Handy–Bessis bounds for the potential 5/r − r inside a hard wall at r = 1 (three dimensions, ℓ = 0)

A particle in three dimensions has H = p² + V(r) inside a hard wall at r = 1, with V = 5/r − r and ħ = 2m = 1. Its angular momentum is ℓ = 0. Bound the lowest level of this sector, E₀.

Bounds, including derived ones, are rounded outwards (lower ones down, upper ones up). Widths come from the printed numbers.

The reduced radial function u obeys −u″ + Uu = Eu, with U = V, and vanishes at the origin like r. The lowest state has no node, so μₜ = ∫rᵗ Gu dr, with G = r, are the moments of a positive measure. For a test function Gh, (H − E)Gh = GR with
  R = −h″ − 2r⁻¹h′ + (−r + 5r⁻¹ − E)h.
At E = E₀, ∫GRu dr = −σh(1), where σ = r |u′| at r = 1. Taking h = rᵗ gives
  −μₜ₊₁ − Eμₜ + 5μₜ₋₁ − t(t + 1)μₜ₋₂ + σ = 0
With μ₀ = 1, in terms of E, μ₁ and μ₋₁,
  σ = E + μ₁ − 5μ₋₁
  μ₂ = 5 + E + μ₁ − Eμ₁ − 7μ₋₁
  μ₃ = −6 − 4E − E² + 6μ₁ − Eμ₁ + E²μ₁ − 5μ₋₁ + 7Eμ₋₁
  μ₄ = 25 + 12E + 4E² + E³ − 6μ₁ − 11Eμ₁ + E²μ₁ − E³μ₁ − 40μ₋₁ + 5Eμ₋₁ − 7E²μ₋₁

Their Hankel matrix must be positive, also when weighted by r⁻¹ − 1. For instance,
  μ₂ − μ₁² = 5 + E + μ₁ − Eμ₁ − 7μ₋₁ − μ₁² ≥ 0
  μ₁μ₃ − μ₂² = −25 − 10E − E² − 16μ₁ + 4Eμ₁ + E²μ₁ + 70μ₋₁ + 14Eμ₋₁ + 5μ₁² + Eμ₁² + 9μ₁μ₋₁ − 7Eμ₁μ₋₁ − 49μ₋₁² ≥ 0
Where that fails, some h has R > 0 and is not negative at a wall, which the integral above forbids at E₀. At E = 18,
  h = r³ − 4r² + 2r + 1.004
  h′ = 3r² − 8r + 2
  h″ = 6r − 8
  R = −r⁴ − 14r³ + 75r² − 69.004r + 15.928 + 1.02r⁻¹
R is positive for 0 < r < 1, with minimum 0.050 at r ≈ 0.579. As h > 0 too, the local energy E + R/h exceeds E, and E₀ > 18 (Barta).
At E = 20.3,
  h = −r⁵ + 4.4r⁴ − 5.5r³ + 1.15r² + 0.5325r + 0.41753
  h′ = −5r⁴ + 17.6r³ − 16.5r² + 2.3r + 0.5325
  h″ = −20r³ + 52.8r² − 33r + 2.3
  R = r⁶ + 15.9r⁵ − 88.82r⁴ + 162.5r³ − 139.3775r² + 60.52272r − 12.713359 + 1.02265r⁻¹
R is positive for 0 < r < 1, with minimum 5.7×10⁻⁴ at r ≈ 0.609. Also h > 0, so E₀ > 20.3.
At E = 23,
  h = −r³ + 2.5r² − 1.56r + 0.063
  h′ = −3r² + 5r − 1.56
  h″ = −6r + 5
  R = r⁴ + 20.5r³ − 60.94r² + 60.317r − 24.249 + 3.435r⁻¹
R is positive for 0 < r < 1, with minimum 0.052 at r ≈ 0.395. Here h(1) = 0.003, and h changes sign at r ≈ 0.0433 and 0.993. Kept only where h < 0, so that hR < 0, the test function is a trial state of energy below E, so E₀ < 23.
At E = 20.66,
  h = r⁵ − 6r⁴ + 7.5r³ + 0.46r² − 2.19r − 0.7696
  h′ = 5r⁴ − 24r³ + 22.5r² + 0.92r − 2.19
  h″ = 20r³ − 72r² + 45r + 0.92
  R = −r⁶ − 14.66r⁵ + 121.46r⁴ − 215.41r³ + 150.1864r² − 41.685r + 2.189936 + 0.532r⁻¹
R is positive for 0 < r < 1, with minimum 0.0074 at r ≈ 0.771. Here h(1) = 0.0004, and h changes sign just inside the wall, so E₀ < 20.66.
The table has the best bounds found as more moments are used, each with an exactly checked h. Diagonalization guides the search for E. The interval's width is relative to the first excitation energy in this sector, E₁ − E₀ ≈ 33.4.

moments up to | matrix size | E₀ | width | seconds
r² | 2 | ≥ 15.8 | — | 0.02
r⁴ | 3 | [18.4, 22.5] | 0.12 | 0.02
r⁶ | 4 | [20.31, 20.60] | 0.0087 | 0.03
r⁸ | 5 | [20.4367, 20.4453] | 2.6×10⁻⁴ | 0.03
r¹⁰ | 6 | [20.44106, 20.44122] | 4.8×10⁻⁶ | 0.04
r¹² | 7 | [20.4411336, 20.4411354] | 5.4×10⁻⁸ | 0.04

With moments up to r⁴: without the matrix weighted by r⁻¹ − 1, only E₀ ≥ −26 is found.

E₀ is concave in the coefficient of r⁻¹ in V, with slope ⟨r⁻¹⟩. The same method gives E₀ ≥ 18.361924 at 4 and E₀ ≥ 22.47036 at 6. The chords to E₀ ≤ 20.4411354 at 5 put ⟨r⁻¹⟩ in [2.029, 2.080], and diagonalization gives 2.053.

Let E* be the lowest level for ℓ = 1. With test functions r² h,
  R = −h″ − 4r⁻¹h′ + (−r + 5r⁻¹ − E)h
  −μₜ₊₁ − Eμₜ + 5μₜ₋₁ − t(t + 3)μₜ₋₂ + σ = 0
  σ = E + μ₁ − 5μ₋₁
  μ₂ = 5 + E + μ₁ − Eμ₁ − 9μ₋₁
  μ₃ = −10 − 4E − E² + 6μ₁ − Eμ₁ + E²μ₁ − 5μ₋₁ + 9Eμ₋₁
At E = 27,
  h = r³ − 2r² + 0.4r + 0.601
  h′ = 3r² − 4r + 0.4
  h″ = 6r − 4
  R = −r⁴ − 25r³ + 58.6r² − 39.401r + 5.773 + 1.405r⁻¹
R is positive for 0 < r < 1, with minimum 0.030 at r ≈ 0.626. Also h > 0, so E* > 27.
At E = 29.4,
  h = −r³ + 2.08r² − 0.86r − 0.2195
  h′ = −3r² + 4.16r − 0.86
  h″ = −6r + 4.16
  R = r⁴ + 27.32r³ − 65.292r² + 53.9035r − 18.6467 + 2.3425r⁻¹
R is positive for 0 < r < 1, with minimum 0.012 at r ≈ 0.783. Here h(1) = 0.0005, and h changes sign just inside the wall, so E* < 29.4.
Moments up to r¹² put E* in [28.6000253, 28.6000259], and E* − E₀ in [8.1588899, 8.1588923].